Ground-state bootstrap of a triangle of quartic oscillators

On the whole of ℝ³, with ħ = 1, H = ½(p_x² + p_y² + p_z²) + V and
  V = 0.5(x² + y² + z²) + 0.5(x⁴ + y⁴ + z⁴) + 0.25xz + (x²y² + y²z²).
Bound the ground energy E₀ on both sides.

Bounds, including derived ones, are rounded outwards (lower ones down, upper ones up). Widths, growth factors and percentages come from the printed numbers, and keep two significant digits.

Expanded, V = 0.5x⁴ + x²y² + 0.5y⁴ + y²z² + 0.5z⁴ + 0.5x² + 0.25xz + 0.5y² + 0.5z². The ground state is invariant under y → −y, (x, z) → (−x, −z) and (x, z) → (z, x). The partial derivatives of V are
  V_x = 2x³ + 2xy² + x + 0.25z
  V_y = 2x²y + 2y³ + 2yz² + y
  V_z = 2y²z + 2z³ + 0.25x + z
Stationarity, ⟨[H, O]⟩ = 0, gives
  O = xp_x: ⟨p_x²⟩ = 2⟨x⁴⟩ + 2⟨x²y²⟩ + ⟨x²⟩ + 0.25⟨xz⟩
  O = yp_y: ⟨p_y²⟩ = 2⟨x²y²⟩ + 2⟨y⁴⟩ + 2⟨y²z²⟩ + ⟨y²⟩
So E₀ = ⟨ε⟩, with ε = 1.5x⁴ + 3x²y² + 1.5y⁴ + 3y²z² + 1.5z⁴ + x² + 0.5xz + y² + z².

Every state has ⟨O†O⟩ ≥ 0, and the ground state also has ⟨O†[H, O]⟩ ≥ 0, as O cannot lower its energy. For O = ∂_x + W, with a polynomial W, these are ⟨P⟩ ≥ 0 and ⟨N⟩ ≥ 0, where
  P = xV_x + W² − W_x, N = ½V_xx − 2WV_x + 0.5|∇W|², and likewise in the other variables.

From below:
  O = ∂_x + 1.5x + 0.1z: P₁ = 2x⁴ + 2x²y² + 3.25x² + 0.55xz + 0.01z² − 1.5
  O = ∂_y + 1.6y: P₂ = 2x²y² + 2y⁴ + 2y²z² + 3.56y² − 1.6
  O = ∂_z + 0.1x + 1.5z: P₃ = 2y²z² + 2z⁴ + 0.01x² + 0.55xz + 3.25z² − 1.5
  ε − 0.5P₁ − 0.5P₂ − 0.5P₃ = 0.5x⁴ + x²y² + 0.5y⁴ + y²z² + 0.5z⁴ − 0.63x² − 0.05xz − 0.78y² − 0.63z² + 2.3
This equals 1.86 + Σ vᵀGv, where the positive pivots of G's Gaussian elimination show that it is a sum of squares:
  v = (z², y², xz, x², 1), G = [0.5, 0.28, 0, −0.02, −0.315; 0.28, 0.5, 0.03, 0.28, −0.39; 0, 0.03, 0.04, 0, −0.025; −0.02, 0.28, 0, 0.5, −0.315; −0.315, −0.39, −0.025, −0.315, 0.44], pivots ≈ 0.50, 0.34, 0.037, 0.23, 0.011
  v = (yz, xy), G = [0.44, −0.03; −0.03, 0.44], pivots ≈ 0.44, 0.44
Hence E₀ ≥ 1.86.

From above:
  O = ∂_x + 2.1x: N₄ = −8.4x⁴ − 8.4x²y² − 1.2x² − 1.05xz + y² + 2.705
  O = ∂_y + 2.2y: N₅ = −8.8x²y² − 8.8y⁴ − 8.8y²z² + x² − 1.4y² + z² + 2.92
  O = ∂_z + 2.1z: N₆ = −8.4y²z² − 8.4z⁴ − 1.05xz + y² − 1.2z² + 2.705
  −ε − 0.26N₄ − 0.23N₅ − 0.26N₆ = 0.684x⁴ + 1.208x²y² + 0.524y⁴ + 1.208y²z² + 0.684z⁴ − 0.918x² + 0.046xz − 1.198y² − 0.918z² − 2.0782
This equals −2.78 + Σ vᵀGv:
  v = (z², y², xz, x², 1), G = [0.684, 0.399, 0, −0.04, −0.459; 0.399, 0.524, −0.02, 0.399, −0.599; 0, −0.02, 0.08, 0, 0.023; −0.04, 0.399, 0, 0.684, −0.459; −0.459, −0.599, 0.023, −0.459, 0.7018], pivots ≈ 0.68, 0.29, 0.079, 0.059, 0.017
  v = (yz, xy), G = [0.41, 0.02; 0.02, 0.41], pivots ≈ 0.41, 0.41
Hence E₀ ≤ 2.78.

Give weight 1 to x, y and z and weight 2 to each momentum. Both conditions, for all O up to a total weight, and stationarity, for products of two such O, form a semidefinite program in the moments. Its least and greatest ⟨H⟩ bound E₀, and its duals are checked exactly. The width between the bounds is relative to the zero-point energy, E₀ − min V ≈ 2.25.

constraints | free moments | lower | upper | width | seconds
⟨V⟩ with position moments only | 9 | −0.0001 | none | — | 0.05
weight 2, without ⟨O†[H, O]⟩ ≥ 0 | 9 | 1.94 | none | — | 0.06
weight 2 (13 operators) | 9 | 1.94 | 2.72 | 0.35 | 0.1
weight 3 (32 operators) | 22 | 2.2474 | 2.274 | 0.012 | 0.2
weight 4 (71 operators) | 43 | 2.2490252 | 2.24926 | 1.0×10⁻⁴ | 0.6
weight 5 (140 operators) | 81 | 2.24903069 | 2.24903083 | 6.2×10⁻⁸ | 2

Trial states give E₀ ≤ 2.2549 (Hartree product) and E₀ ≤ 2.24903071 (24 oscillator states a variable). The bootstrap's upper bound passes the first at weight 4.

With constraints left out at weight 4, each bound's distance from the opposite end of the best interval, [2.24903069, 2.24903071], grows by the factor in brackets:

restriction | lower | upper
⟨O†O⟩ only without momenta | 2.02 (×42000) | 2.286 (×160)
⟨O†[H, O]⟩ ≥ 0 only to weight 3, stationarity kept | 2.2474 (×300) | 2.274 (×110)
⟨O†O⟩ only to weight 3 | 2.2476 (×260) | 2.2540 (×22)
no O of weight 4 acts on x or z | 2.2478 (×220) | 2.270 (×91)
no O of weight 4 acts on y | 2.24846 (×100) | 2.263 (×61)

The same constraints bound other means. The further columns are uncertified.

mean of | certified at weight 4 | a loose optimum at weight 2, without ⟨O†[H, O]⟩ ≥ 0 | Hartree product state
x² | [0.28540, 0.28562] | 0.34 | 0.28
y² | [0.26491, 0.26512] | 0.31 | 0.26
x²y² | [0.07138, 0.07156] | 0 within 10⁻⁴ | 0.075
xz | [−0.01175, −0.01162] | −0.020 | 0 within 10⁻⁴
x⁴ | [0.22973, 0.22997] | 0.19 | 0.23
p_x² | [0.88511, 0.88534] | 0.73 | 0.89

The covariance of x² and y² is in [−0.00435, −0.00404], so they are anticorrelated. The variance of y is at least 0.264, so the dipole sum rule makes its polarizability at least 4 × 0.264² ≥ 0.278. A Gaussian with variances 0.28, 0.26 and 0.28 gives E₀ ≤ 2.2659, above the best upper bound by 0.75% of the zero-point energy.